The order of the low levels of two electrons on charges 3/2, 3/2, 3/2 and 1/2 (60° rhombus, R = 1.5 bohr)

Two electrons move in the continuum around fixed point charges: X(1), X(2), X(3) and X(4) go round a rhombus of side R, whose angle at X(1) is 60°, where R = 1.5. In atomic units Ĥ = h₁ + h₂ + 1/r₁₂, with h = −∇²/2 − (3/2)/r_X(1) − (3/2)/r_X(2) − (3/2)/r_X(3) − (1/2)/r_X(4). Energies omit the Coulomb energy among the centres, 3·(3/4)/1.5 + 2·(9/4)/1.5 + (9/4)/2.598 ≈ 5.366. The point group is C2v, with X(1) at (0, 1.30, −0.15), X(2) at (0, 0, 0.60), X(3) at (0, −1.30, −0.15) and X(4) at (0, 0, −0.90). Levels are numbered 1¹A₁, 2¹A₁, … in each sector. How much of their order can be proved?

Bounds are rounded outwards (lower ones down, upper ones up). Gaps come from the printed numbers.

The states of h below −0.65 are counted by the eigenvalues above 1 of its Birman–Schwinger kernel. Expanding that in 1540 Sturmians, with a bound on the rest, shows that eigenvalue number 29 is at most 0.968, so there are only 28: 12×a₁ + 7×b₂ + 6×b₁ + 3×a₂. Gaussian orbitals |i⟩ approximate those, and 2×b₁ + 4×a₁ + 3×b₂ + a₂ more allow for correlation. Bounds on their residuals prove h ≥ Σ eᵢ|i⟩⟨i| − 0.65(1 − P), where P projects on all 38. These are the main ones used below, with their radius about the centre of charge, their mean inverse distance from each kind of centre (which shows where they sit) and their e:

orbital | √⟨r²⟩ | ⟨1/r_X(1)⟩ | ⟨1/r_X(2)⟩ | ⟨1/r_X(4)⟩ | e
1a₁ | 1.11 | 0.82 | 1.35 | 0.80 | −3.646
1b₂ | 1.53 | 1.08 | 0.69 | 0.66 | −2.866
2a₁ | 1.53 | 0.77 | 1.13 | 0.73 | −2.395
1b₁ | 1.81 | 0.55 | 0.67 | 0.59 | −1.911
3a₁ | 1.9 | 0.72 | 0.63 | 0.86 | −1.874
4a₁ | 2.5 | 0.47 | 0.52 | 0.48 | −1.494
2b₂ | 2.4 | 0.52 | 0.54 | 0.48 | −1.385
1a₂ | 2.5 | 0.49 | 0.46 | 0.45 | −1.313
3b₂ | 3.2 | 0.44 | 0.38 | 0.37 | −1.221

Without repulsion a configuration has its bare energy, the sum of its e. A state with an electron outside P is only known to lie above −3.646 − 0.65 = −4.296, a ceiling on every bound from these orbitals. Bazley's projection restores part of the repulsion: by Cauchy–Schwarz, 1/r₁₂ is at least the operator that is (Q r₁₂ Q)⁻¹ on a set Q of configurations and 0 elsewhere, so that replacement lowers every level. Here Q holds all 1444 products, and the true Ĥ in the same space gives upper bounds (20 s). Each gap is relative to the level's distance below the one-electron ion at −3.644.

level | leading configuration (uncertified) | its bare energy | lower | upper | gap
1¹A₁ | (1a₁)² 95% | −3.646 − 3.646 = −7.292 | −6.493 | −6.456 | 1.3%
1³B₂ | 1a₁ 1b₂ 98% | −3.646 − 2.866 = −6.512 | −5.990 | −5.979 | 0.47%
1¹B₂ | 1a₁ 1b₂ 95% | −3.646 − 2.866 = −6.512 | −5.726 | −5.683 | 2.1%
1³A₁ | 1a₁ 2a₁ 98% | −3.646 − 2.395 = −6.041 | −5.479 | −5.462 | 0.94%
2¹A₁ | 1a₁ 2a₁ 66% | −3.646 − 2.395 = −6.041 | −5.320 | −5.273 | 2.9%
3¹A₁ | (1b₂)² 40% | −2.866 − 2.866 = −5.732 | −5.080 | −5.044 | 2.6%
1³B₁ | 1a₁ 1b₁ 97% | −3.646 − 1.911 = −5.557 | −5.039 | −5.026 | 0.94%
2³A₁ | 1a₁ 3a₁ 97% | −3.646 − 1.874 = −5.520 | −5.000 | −4.982 | 1.3%
1¹B₁ | 1a₁ 1b₁ 93% | −3.646 − 1.911 = −5.557 | −4.956 | −4.930 | 2.0%
4¹A₁ | 1a₁ 3a₁ 56% | −3.646 − 1.874 = −5.520 | −4.843 | −4.786 | 5.0%
2³B₂ | 1b₂ 2a₁ 97% | −2.866 − 2.395 = −5.261 | −4.763 | −4.747 | 1.5%
3³A₁ | 1a₁ 4a₁ 96% | −3.646 − 1.494 = −5.140 | −4.727 | −4.715 | 1.1%
5¹A₁ | 1a₁ 4a₁ 83% | −3.646 − 1.494 = −5.140 | −4.689 | −4.661 | 2.8%
2¹B₂ | 1b₂ 2a₁ 47% | −2.866 − 2.395 = −5.261 | −4.675 | −4.656 | 1.9%
3³B₂ | 1a₁ 2b₂ 94% | −3.646 − 1.385 = −5.031 | −4.592 | −4.576 | 1.7%
1¹A₂ | 1a₁ 1a₂ 86% | −3.646 − 1.313 = −4.959 | −4.554 | −4.539 | 1.7%
1³A₂ | 1a₁ 1a₂ 93% | −3.646 − 1.313 = −4.959 | −4.549 | −4.533 | 1.8%
4³B₂ | 1a₁ 3b₂ 95% | −3.646 − 1.221 = −4.867 | −4.527 | −4.518 | 1.0%
3¹B₂ | 1a₁ 3b₂ 89% | −3.646 − 1.221 = −4.867 | −4.509 | −4.492 | 2.0%
4¹B₂ | 1a₁ 2b₂ 44% | −3.646 − 1.385 = −5.031 | −4.507 | −4.458 | 6.0%

The same calculation puts every other level at −4.456 or above, so exactly 11·1 + 9·3 = 38 states lie lower, counting each level's spin and spatial degeneracy. The proved order is 1¹A₁ < 1³B₂ < 1¹B₂ < 1³A₁ < 2¹A₁ < 3¹A₁ < 1³B₁ < 2³A₁ < 1¹B₁ < 4¹A₁ < 2³B₂ < 3³A₁ < {5¹A₁, 2¹B₂} < 3³B₂ < {1¹A₂, 1³A₂} < 4³B₂ < {3¹B₂, 4¹B₂}, with overlapping enclosures in braces. Repulsion puts 2³A₁ below 1¹B₁, although 1a₁ 3a₁ starts 0.037 above 1a₁ 1b₁.

Separate Temple–Lehmann bounds with correlated Gaussians narrow 1¹A₁ to [−6.4599367, −6.4599106], 1³B₂ to [−5.9797757, −5.9797612] and 1¹B₂ to [−5.6884288, −5.6883979].

Where one configuration makes up at least half of both a triplet and a singlet of the same symmetry, the best of these enclosures test Hund's rule. The means are those of the pure configuration in each spin:

configuration | levels | ⟨r₁₂⟩ | ⟨1/r₁₂⟩ | singlet − triplet | lower level
1a₁ 1b₂ | 1³B₂, 1¹B₂ | 2.08, 1.43 | 0.547, 0.913 | [0.2913324, 0.2913778] | triplet
1a₁ 2a₁ | 1³A₁, 2¹A₁ | 1.92, 1.55 | 0.594, 0.927 | [0.142, 0.206] | triplet
1a₁ 1b₁ | 1³B₁, 1¹B₁ | 2.09, 1.83 | 0.554, 0.700 | [0.070, 0.109] | triplet
1a₁ 3a₁ | 2³A₁, 4¹A₁ | 2.07, 1.94 | 0.558, 0.709 | [0.139, 0.214] | triplet
1a₁ 4a₁ | 3³A₁, 5¹A₁ | 2.60, 2.56 | 0.445, 0.511 | [0.026, 0.066] | triplet
1a₁ 1a₂ | 1³A₂, 1¹A₂ | 2.56, 2.54 | 0.456, 0.490 | [−0.021, 0.010] | undecided
1a₁ 3b₂ | 4³B₂, 3¹B₂ | 3.21, 3.19 | 0.369, 0.411 | [0.009, 0.035] | triplet